Anticommuting sets for the transverse-field Ising model on an infinite decorated chain of four sites per cell

Each site has a spin ½ with Pauli matrices X, Y, Z, and a string is a product of these. H is the sum of h over all shifts of the site numbers by multiples of 4. Enclose the ground-state energy per cell, e₀, for
  (a) h = −2Z₁Z₃ − 2Z₁Z₄ − 2Z₂Z₄ − 2Z₃Z₇ − 2X₁ − 2X₂ − X₃ − 2X₄
  (b) h = −2Z₁Z₃ − Z₁Z₄ − 3Z₂Z₄ − Z₃Z₇ − 2X₁ − 2X₂ − X₃ − 3X₄
  (c) h = −2Z₁Z₃ − 4Z₁Z₄ − 4Z₂Z₄ − Z₃Z₇ − 4X₁ − 4X₂ − 2X₃ − X₄

Bounds are rounded outwards (lower ones down, upper ones up). Percentages come from the rounded numbers as printed.

(a) Giving each term its own lowest eigenvalue, e₀ ≥ −15. After averaging the state over shifts, a string and its shifts have the same mean. These terms anticommute:
  Z₁Z₃ with X₁, X₃
  Z₁Z₄ with X₁, X₄
  Z₂Z₄ with X₂, X₄
  Z₃Z₇ with X₃, X₇
A sum Σ aP of mutually anticommuting strings squares to Σ a², so it is at least −√(Σ a²). Splitting the terms into such groups,
  −2X₁ − 2Z₁Z₃ ≥ −√(4 + 4) = −2√2
  −2X₂ − 2Z₂Z₄ ≥ −√(4 + 4) = −2√2
  −X₃ − 2Z₃Z₇ ≥ −√(1 + 4) = −√5
  −2X₄ − 2Z₁Z₄ ≥ −√(4 + 4) = −2√2
and e₀ ≥ −6√2 − √5 ≥ −10.7214.

For an upper bound, take these blocks side by side (unnormalized, with Z = 1 on ↑), repeated every four sites:
  7|↑↑↑⟩ + 2|↑↑↓⟩ + 3|↑↓↑⟩ + 2|↑↓↓⟩ + 2|↓↑↑⟩ + |↓↑↓⟩ + |↓↓↑⟩ + |↓↓↓⟩ on sites 1, 2 and 4, with ⟨X₁⟩ = 42/73, ⟨Z₁⟩ = 59/73, ⟨X₂⟩ = 56/73, ⟨X₄⟩ = 46/73, ⟨Z₁Z₄⟩ = 47/73, ⟨Z₂Z₄⟩ = 43/73
  7|↑⟩ + |↓⟩ on site 3, with ⟨X₃⟩ = 7/25, ⟨Z₃⟩ = 24/25
A term's mean is the product of its parts' means in the blocks. This gives ⟨h⟩ = −2·(59/73)·(24/25) − 2·(47/73) − 2·(43/73) − 2·(24/25)·(24/25) − 2·(42/73) − 2·(56/73) − 7/25 − 2·(46/73) ≤ −10.0859.

Hence −10.7214 ≤ e₀ ≤ −10.0859, a gap of 6.3% of the trial energy's depth below the spectrum's mean (at 0). A ring of 12 sites gives −10.152 (uncertified).

(b) Term by term, e₀ ≥ −15. Grouping the terms,
  −2X₁ − 2Z₁Z₃ ≥ −√(4 + 4) = −2√2
  −2X₂ − 3Z₂Z₄ ≥ −√(4 + 9) = −√13
  −X₃ − Z₃Z₇ ≥ −√(1 + 1) = −√2
  −3X₄ − Z₁Z₄ ≥ −√(9 + 1) = −√10
and e₀ ≥ −3√2 − √10 − √13 ≥ −11.0105.

Putting a = ⟨P⟩ gives Σ⟨P⟩² ≤ 1 on any such set. These inequalities can be added with weights, even where the sets overlap. The weighted sets
  6 × {Z₁Z₃, X₁}
  3 × {Z₁Z₄, X₄}
  5 × {Z₂Z₄, X₂}
  5 × {Z₂Z₄, X₄}
  3 × {Z₃Z₇, X₃}
add up to 6⟨Z₁Z₃⟩² + 3⟨Z₁Z₄⟩² + 10⟨Z₂Z₄⟩² + 3⟨Z₃Z₇⟩² + 6⟨X₁⟩² + 5⟨X₂⟩² + 3⟨X₃⟩² + 8⟨X₄⟩² ≤ 22. By Cauchy–Schwarz, with each squared coupling divided by its coefficient in that sum,
  ⟨h⟩² ≤ 22·(4/6 + 1/3 + 9/10 + 1/3 + 4/6 + 4/5 + 1/3 + 9/8) = 6809/60,
so e₀ ≥ −10.6529.

For an upper bound, take these blocks side by side, repeated every four sites:
  |↑↑⟩ + 3|↑↓⟩ + |↓↑⟩ + 7|↓↓⟩ on sites 1 and 3, with ⟨X₁⟩ = 11/15, ⟨Z₁⟩ = −2/3, ⟨X₃⟩ = 1/3, ⟨Z₃⟩ = −14/15, ⟨Z₁Z₃⟩ = 2/3
  4|↑↑⟩ + 3|↑↓⟩ + 3|↓↑⟩ + 7|↓↓⟩ on sites 2 and 4, with ⟨X₂⟩ = ⟨X₄⟩ = 66/83, ⟨Z₄⟩ = −33/83, ⟨Z₂Z₄⟩ = 47/83
This gives ⟨h⟩ = −2·(2/3) − (−2/3)·(−33/83) − 3·(47/83) − (−14/15)·(−14/15) − 2·(11/15) − 2·(66/83) − 1/3 − 3·(66/83) ≤ −9.9442.

Hence −10.6529 ≤ e₀ ≤ −9.9442, a gap of 7.1% of the trial energy's depth below the spectrum's mean (at 0). A ring of 12 sites gives −10.040.

(c) Term by term, e₀ ≥ −22. Grouping the terms,
  −4X₁ − 4Z₁Z₄ ≥ −√(16 + 16) = −4√2
  −4X₂ − 4Z₂Z₄ ≥ −√(16 + 16) = −4√2
  −2X₃ − 2Z₁Z₃ ≥ −√(4 + 4) = −2√2
  −X₄ − Z₃Z₇ ≥ −2 (term by term)
and e₀ ≥ −2 − 10√2 ≥ −16.1422.

The weighted sets
  1 × {Z₁Z₃, X₁}
  1 × {Z₁Z₃, X₃}
  3 × {Z₁Z₄, X₁}
  1 × {Z₁Z₄, X₄}
  4 × {Z₂Z₄, X₂}
  1 × {Z₃Z₇, X₃}
add up to 2⟨Z₁Z₃⟩² + 4⟨Z₁Z₄⟩² + 4⟨Z₂Z₄⟩² + ⟨Z₃Z₇⟩² + 4⟨X₁⟩² + 4⟨X₂⟩² + 2⟨X₃⟩² + ⟨X₄⟩² ≤ 11. By Cauchy–Schwarz,
  ⟨h⟩² ≤ 11·(4/2 + 16/4 + 16/4 + 1 + 16/4 + 16/4 + 4/2 + 1) = 242,
so e₀ ≥ −11√2 ≥ −15.5564.

For an upper bound, take these blocks side by side, repeated every four sites:
  7|↑↑⟩ + 2|↑↓⟩ + 2|↓↑⟩ + |↓↓⟩ on sites 1 and 3, with ⟨X₁⟩ = ⟨X₃⟩ = 16/29, ⟨Z₁⟩ = ⟨Z₃⟩ = 24/29, ⟨Z₁Z₃⟩ = 21/29
  7|↑↑⟩ + |↑↓⟩ + 3|↓↑⟩ + |↓↓⟩ on sites 2 and 4, with ⟨X₂⟩ = 11/15, ⟨X₄⟩ = 1/3, ⟨Z₄⟩ = 14/15, ⟨Z₂Z₄⟩ = 2/3
This gives ⟨h⟩ = −2·(21/29) − 4·(24/29)·(14/15) − 4·(2/3) − (24/29)·(24/29) − 4·(16/29) − 4·(11/15) − 2·(16/29) − 1/3 ≤ −14.4665.

Hence −15.5564 ≤ e₀ ≤ −14.4665, a gap of 7.5% of the trial energy's depth below the spectrum's mean (at 0). A ring of 12 sites gives −14.649.